A bulk exciton with Rashba coupling in both bands

In effective atomic units, H = ½p² + ½(σ_xp_y − σ_yp_x) + 0.2(τ_xp_y − τ_yp_x) − 1/r describes the relative motion at zero total momentum, with Pauli matrices σ and τ for the two carriers and no exchange. Enclose E, the lowest level with J_z = L_z + (σ_z + τ_z)/2 = 1 and even parity in z, in the 3D continuum.

Bounds are rounded outwards (lower ones down, upper ones up). Gaps and percentages come from the printed numbers.

Without the attraction, H₀ has the lowest band ½p² − √((0.7p_y)² + (0.7p_x)²). Its minimum is at |p| = 0.7, where the energy is E₀ = −0.7²/2 = −0.245.

Absorbing the coupling into a matrix gauge field costs at most (0.49 + 0.49)/2, so the diamagnetic inequality gives E ≥ −0.5 − 0.49 = −0.99. Giving 0.29p² to the attraction puts its lowest level in this sector, n = 1, at −0.5/0.58. Then the band of H₀ − 0.29p² starts at −0.7²/0.84 = −7/12. Together, E ≥ −1.4455. From above, the trial function e^(−λr) with nℓ, m, spin = 1s, 0, ↑↑ has ⟨H⟩ = 0.5λ² − λ, and λ = 1 gives E ≤ −0.5.

To prove E ≥ ε, show that H − ε has no negative eigenvalue. For a share t of the kinetic energy, write H − ε = [t(p² + λ²)/2 − 1/r] + W. The bracket is diagonal in the Sturmians, which are Coulomb functions with the common exponent λ and ⟨1/r⟩ = 1. Its entries are tλn − 1, with n = radial nodes + ℓ + 1, so only the first few are negative. If W ≥ 0, then W ≥ WP(PWP)⁻¹PW for any projector P (Aronszajn), and with P on a few Sturmians that leaves a finite matrix. For one function φ, with w = ⟨s, Wφ⟩ on each Sturmian s, the determinant changes sign, so that one negative eigenvalue is lifted, if ⟨φ, Wφ⟩ + Σw²/(tλn − 1) < 0. Sturmians left out of a table have w = 0.

Take t = 0.52, λ = 1.3 and ε = −0.96. Then the band of H₀ − 0.26p² starts at −0.7²/0.96 = −49/96. That is at least ε + tλ²/2 = −0.5206, so W ≥ 0. For the single Sturmian φ with nℓ, m, spin = 1s, 0, ↑↑,
  Wφ = [0.624/r + 0.115 + ½(σ_xp_y − σ_yp_x) + 0.2(τ_xp_y − τ_yp_x)]φ.
The table has each operator's element between s and φ at λ = 1. By scaling, w is their sum with the weights 0.115/1.3 ≈ 0.088462, 0.5 and 0.2, plus 0.624 for s = φ.
s (nℓ, m, spin) | overlap | σ_xp_y − σ_yp_x | τ_xp_y − τ_yp_x | w | tλn − 1 | w²/(tλn − 1)
1s, 0, ↑↑ | 1 | 0 | 0 | 0.7125 | −0.324 | −1.567
2s, 0, ↑↑ | −√2/2 | 0 | 0 | −0.06255 | 0.352 | 0.01112
2p, 1, ↑↓ | 0 | 0 | −1 | −0.2000 | 0.352 | 0.1136
2p, 1, ↓↑ | 0 | −1 | 0 | −0.5000 | 0.352 | 0.7102
The last column and ⟨φ, Wφ⟩ = 0.7125 add up to −0.020 < 0. That lifts the bracket's only negative entry, so E ≥ −0.96.

A mixture φ = Σ c·s does better, at t = 0.44, λ = 1.3 and ε = −0.823. Then the band of H₀ − 0.22p² starts at −0.7²/1.12 = −0.4375. That covers ε + tλ²/2 = −0.4512. With ⟨X⟩ for ⟨s, Xφ⟩ at λ = 1.3,
  w = ⟨s, Wφ⟩ = 0.728·n·c − 0.022⟨1⟩ + 0.5⟨σ_xp_y − σ_yp_x⟩ + 0.2⟨τ_xp_y − τ_yp_x⟩.
s (nℓ, m, spin) | c | ⟨1⟩ | ⟨σ_xp_y − σ_yp_x⟩ | ⟨τ_xp_y − τ_yp_x⟩ | w | tλn − 1 | w²/(tλn − 1)
1s, 0, ↑↑ | 10 | 7.692 | −3.000 | −1.000 | 5.411 | −0.428 | −68.41
2s, 0, ↑↑ | 0 | −5.439 | 0 | 0 | 0.1197 | 0.144 | 0.10
2p, 1, ↑↓ | 1 | 1.538 | 0 | −10.00 | −0.5778 | 0.144 | 2.318
2p, 1, ↓↑ | 3 | 4.615 | −10.00 | 0 | −0.7335 | 0.144 | 3.736
3s, 0, ↑↑ | 0 | 0 | 1.732 | 0.5774 | 0.9815 | 0.716 | 1.345
3p, 1, ↑↓ | 0 | −0.7692 | 0 | 0 | 0.01692 | 0.716 | 4.0e-4
3p, 1, ↓↑ | 0 | −2.3077 | 0 | 0 | 0.05077 | 0.716 | 0.0036
3d, 2, ↓↓ | 0 | 0 | −2.000 | −6.000 | −2.200 | 0.716 | 6.760
3d, 0, ↑↑ | 0 | 0 | −2.449 | −0.8165 | −1.388 | 0.716 | 2.691
Here Σ cw = 51.33 and the last column sums to −51.46. Their total is negative, so E ≥ −0.823.

Now P takes all Sturmians with n ≤ N. The upper bound is Rayleigh–Ritz's in the same shells, with its own λ, and both are checked in interval arithmetic.
N | functions | λ | t | lower | upper | gap/binding | seconds, given λ
1 | 1 | 1.4 | 0.48 | −0.97 | −0.50 | 0.86 | 0.007
2 | 4 | 1.3 | 0.44 | −0.822 | −0.726 | 0.18 | 0.007
3 | 9 | 1.3 | 0.43 | −0.7934 | −0.7812 | 0.022 | 0.008
5 | 25 | 1.3 | 0.427 | −0.788950 | −0.78871 | 4.4e-4 | 0.01
7 | 49 | 1.3 | 0.427 | −0.7888770 | −0.7888733 | 6.8e-6 | 0.02
10 | 100 | 1.3 | 0.42 | −0.7888758714 | −0.7888758655 | 1.1e-8 | 0.02
λ and t are only roughly tuned in each row, so a row can do worse than an earlier bound. The binding energy obeys 0.5438758655 ≤ E₀ − E ≤ 0.5438758714, and relative gaps use its lower end. The earlier lower bounds fall short of the best upper one by 37% (diamagnetic inequality), 121% (shared kinetic energy), 31% (one-function projection) and 6.3% (mixture).

Perturbation theory from −1/2 adds −0.29 (ℓ = 1) at second order. Its total, −0.79000, is below the best lower bound by 0.21% of the binding energy.

Keeping only the lowest angular momenta, at N = 5 and the same λ, with t searched afresh:
max ℓ | its weight in ψ at N = 10 (uncertified) | lower | upper
0 | 0.6340 | −0.95 | −0.49
1 | 0.2950 | −0.818 | −0.732
2 | 0.0653 | −0.7922 | −0.7841
3 | 0.0049 | −0.78931 | −0.78803

The best Ritz function's moments (uncertified), with the first trial's in brackets, are ⟨1/r⟩ ≈ 1.00 (1.00), ⟨r⟩ ≈ 1.49 (1.50), ⟨σ_xp_y − σ_yp_x⟩ ≈ −0.877 (0), ⟨τ_xp_y − τ_yp_x⟩ ≈ −0.682 (0), ⟨σ_z⟩ ≈ 0.470 (1.00) and ⟨σ·τ⟩ ≈ 0.938 (1.00).

Other levels, bounded the same way:
sector | level | lower | upper | level − E ≥ | ≤
J_z = 0, even mirror parity, even in z | 1 | −0.88872 | −0.88871 | −0.09985 | −0.09983
J_z = 0, odd mirror parity, even in z | 1 | −0.58370 | −0.58369 | 0.20517 | 0.20519
J_z = 2, even in z | 1 | −0.48964 | −0.48963 | 0.29923 | 0.29925

Varying a factor on the coupling:
factor | E₀ | binding at least | at most
0.3 | −0.02205 | 0.50402 | 0.50403
0.7 | −0.1201 | 0.52170 | 0.52172
1 | −0.245 | 0.54387 | 0.54388
1.4 | −0.4802 | 0.58215 | 0.58216